A particle in a convex hexagon

The vertices are A(0, 0), B(6, 0), C(8, 1), D(7, 3), E(1, 3) and F(0, 2). Bound the lowest eigenvalue λ of the continuum −∇² with hard walls.

Bounds are rounded outwards (lower ones down, upper ones up), and mean energies are rounded up. Gaps and errors come from the printed bounds.

Each side has a linear function d that vanishes on it, and a point's distance from it is d/|∇d|.

side | function | length | value at (7/2, 3/2) | length/distance
AB | d₁ = y | 6 | 3/2 | 4
BC | d₂ = 2y + 6 − x | √5 | 11/2 | 10/11
CD | d₃ = 17 − 2x − y | √5 | 17/2 | 10/17
DE | d₄ = 3 − y | 6 | 3/2 | 4
EF | d₅ = x + 2 − y | √2 | 4 | 1/2
FA | d₆ = x | 2 | 7/2 | 4/7

The area is S = 21.5, the perimeter P = 19.886, and the last column adds up to Q = 10.569. As d₁ + d₄ = 3, the inradius is R ≤ 3/(1 + 1) ≤ 1.500. With j = 2.4048255… the first zero of J₀, the classical inequalities for convex regions give:

name | inequality | bound
Hersch | λ ≥ (π/2R)² | 1.096
Makai | λ ≥ (πP/4S)² | 0.5277
Faber–Krahn | λ ≥ πj²/S | 0.8450
Pólya–Szegő | λ ≤ j²Q/2S | 1.422
Pólya | λ ≤ (πP/2S)² | 2.111

Next, |∇ψ|² = (∂yψ)² + (∂xψ)². The longest chords in these directions are 3×(0, 1) (between E and (1, 0)) and 8×(1, 0) (between C and (0, 1)). On a chord t×v, the squared derivative along v costs at least π²/t², so λ ≥ π²(1/9 + 1/64) ≥ 1.250.

Barta's bound is the infimum of −∇²φ/φ for a positive φ. With φ = d₁ d₃^0.3 d₄^0.9 d₅^0.1 d₆^0.7 that ratio is

1.05/d₃² + 0.09/d₄² + 0.18/d₅² + 0.21/d₆² + 0.6/(d₁d₃) + 1.8/(d₁d₄) + 0.2/(d₁d₅) − 0.54/(d₃d₄) + 0.06/(d₃d₅) + 0.84/(d₃d₆) − 0.18/(d₄d₅) − 0.14/(d₅d₆).

Exact Bernstein coefficients on 17 triangles show it to be at least 0.907. At (3.8, 1.5), where d = (1.5, 5.2, 7.9, 1.5, 4.3, 3.8), it is 0.9104. This bound is below Hersch's.

Crouzeix–Raviart elements prove λ₂ ≥ 1.84, so Temple's bound is mean − variance/(1.84 − mean). The trial states are d₁d₂d₃d₄d₅d₆ times a polynomial. The mean energy and variance below belong to the polynomial that is best for Temple, and Rayleigh's upper bound has its own.

degree | terms | mean | variance | Temple | Rayleigh | gap/Rayleigh | time
0 | 1 | 1.3272 | 0.3518 | 0.641 | 1.3272 | 52% | 6 ms
1 | 3 | 1.335 | 0.306 | 0.729 | 1.323 | 45% | 9 ms
2 | 6 | 1.329 | 0.2606 | 0.819 | 1.304 | 37% | 10 ms
4 | 15 | 1.333 | 0.165 | 1.007 | 1.293 | 22% | 10 ms
6 | 28 | 1.333 | 0.1315 | 1.073 | 1.291 | 17% | 30 ms
8 | 45 | 1.329 | 0.109 | 1.115 | 1.28934 | 14% | 40 ms

Lehmann–Goerisch with 646 quintic finite-element functions gives 1.288636 ≤ λ ≤ 1.288639. Measured from the latter, Temple's error at degree 8 is about 250 times Rayleigh's. At B, with 153.4°, ψ grows as r^1.17, but these polynomials as r².